8 repelling beads joined by 12 springs

Classical beads a to h move in three dimensions. Each of the springs ab, ac, ag, ah, bc, cd, de, df, ef, eg, eh, gh has the energy r²/2, and each of the 28 pairs of beads adds 1/r, r being their distance. Springs can cross. Enclose the lowest energy E₀.

Bounds are rounded outwards (lower ones down, upper ones up) after allowing for numerical error, which can move even a round value, the best c is rounded down, and energies in other dimensions are rounded up. Gaps come from the printed bounds.

For any w > 0, 1/r ≥ m(w) − wr²/2 with m = (3/2)w^(1/3), and equality at w = 1/r³. Giving each pair a weight w leaves Σ m(w) plus a quadratic form in the positions, with the matrix Ω = L − L(w), where L is the springs' graph Laplacian and L(w) that of the weights. So Ω ⪰ 0 proves E₀ ≥ Σ m(w).

Equal weights. The degrees are 4, 2, 3, 3, 4, 2, 3, 3, and det(λ − L) = λ(λ − 1)(λ − 3)(λ − 4)²(λ − 5)(λ² − 7λ + 8). Its lowest nonzero root, 1, must cover the eigenvalue 8w of L(w), so w = 0.125 and E₀ ≥ 20.99.

Paths. There are 12, 13, 3 pairs at graph distances D = 1, 2, 3. Try w = c/D³. By Cauchy–Schwarz a pair's r² is at most D times the sum of r² along a shortest path, so it loads each spring there by c/D², shared equally among such paths. The loads, divided by c, are
cd: 1 + 4/4 + (5/3)/9 = 2.1852
ac de: 1 + 3/4 + (1/3)/9 = 1.787
ag ah eg eh: 1 + (5/2)/4 + (2/3)/9 = 1.6991
ab ef: 1 + 2/4 + (2/3)/9 = 1.5741
bc df: 1 + 1/4 + (4/3)/9 = 1.3981
gh: 1
Loads up to 1 keep Ω ⪰ 0, so c ≈ 0.4576. The unrounded c gives m ≈ 1.1559, 0.5780, 0.3853 and E₀ ≥ 22.54. Testing Ω directly allows c = 0.613, for 24.84.

Free weights. E is convex in the Gram matrix of the beads, so its minimum in 7 dimensions is easy to find, and its unrounded distances give the best w, here rounded down.
pairs | D | r | w | m
ab ef | 1 | 1.188 | 0.597 | 1.2630
ac de | 1 | 1.204 | 0.572 | 1.2452
ag ah eg eh | 1 | 1.239 | 0.526 | 1.2108
bc df | 1 | 1.111 | 0.729 | 1.3500
cd | 1 | 1.405 | 0.36 | 1.0671
gh | 1 | 0.920 | 1.28 | 1.6287
ad ce | 2 | 2.006 | 0.123 | 0.7460
ae | 2 | 1.832 | 0.162 | 0.8177
bd cf | 2 | 2.485 | 0.0652 | 0.6037
bg bh fg fh | 2 | 2.377 | 0.0744 | 0.6309
cg ch dg dh | 2 | 2.059 | 0.114 | 0.7273
af be | 3 | 2.802 | 0.0454 | 0.5351
bf | 3 | 3.515 | 0.023 | 0.4266
Ω has the diagonal 1.449, 0.392, 0.923, 0.923, 1.449, 0.392, 0.291, 0.291, and exact elimination finds only the positive pivots 1.45, 0.279, 0.252, 0.02, 0.761, 0.002, 0.006. So E₀ ≥ 25.702. Weights of 14 digits (<0.01 s) give 25.717428, and with the best of 150 descents in 3D,
25.717428 ≤ E₀ ≤ 25.717429.

Relative to the upper bound, the gap is 18% with equal weights, 12% with paths, 3.4% with the best c and under 0.0001% with free weights. The relaxed optimum spans 3 dimensions (numerically), with Σx² = 8.84, 4.30, 0.423 along its principal axes. The best energies found in 1D (33.4309) and in 2D (26.0466) obey the same bound.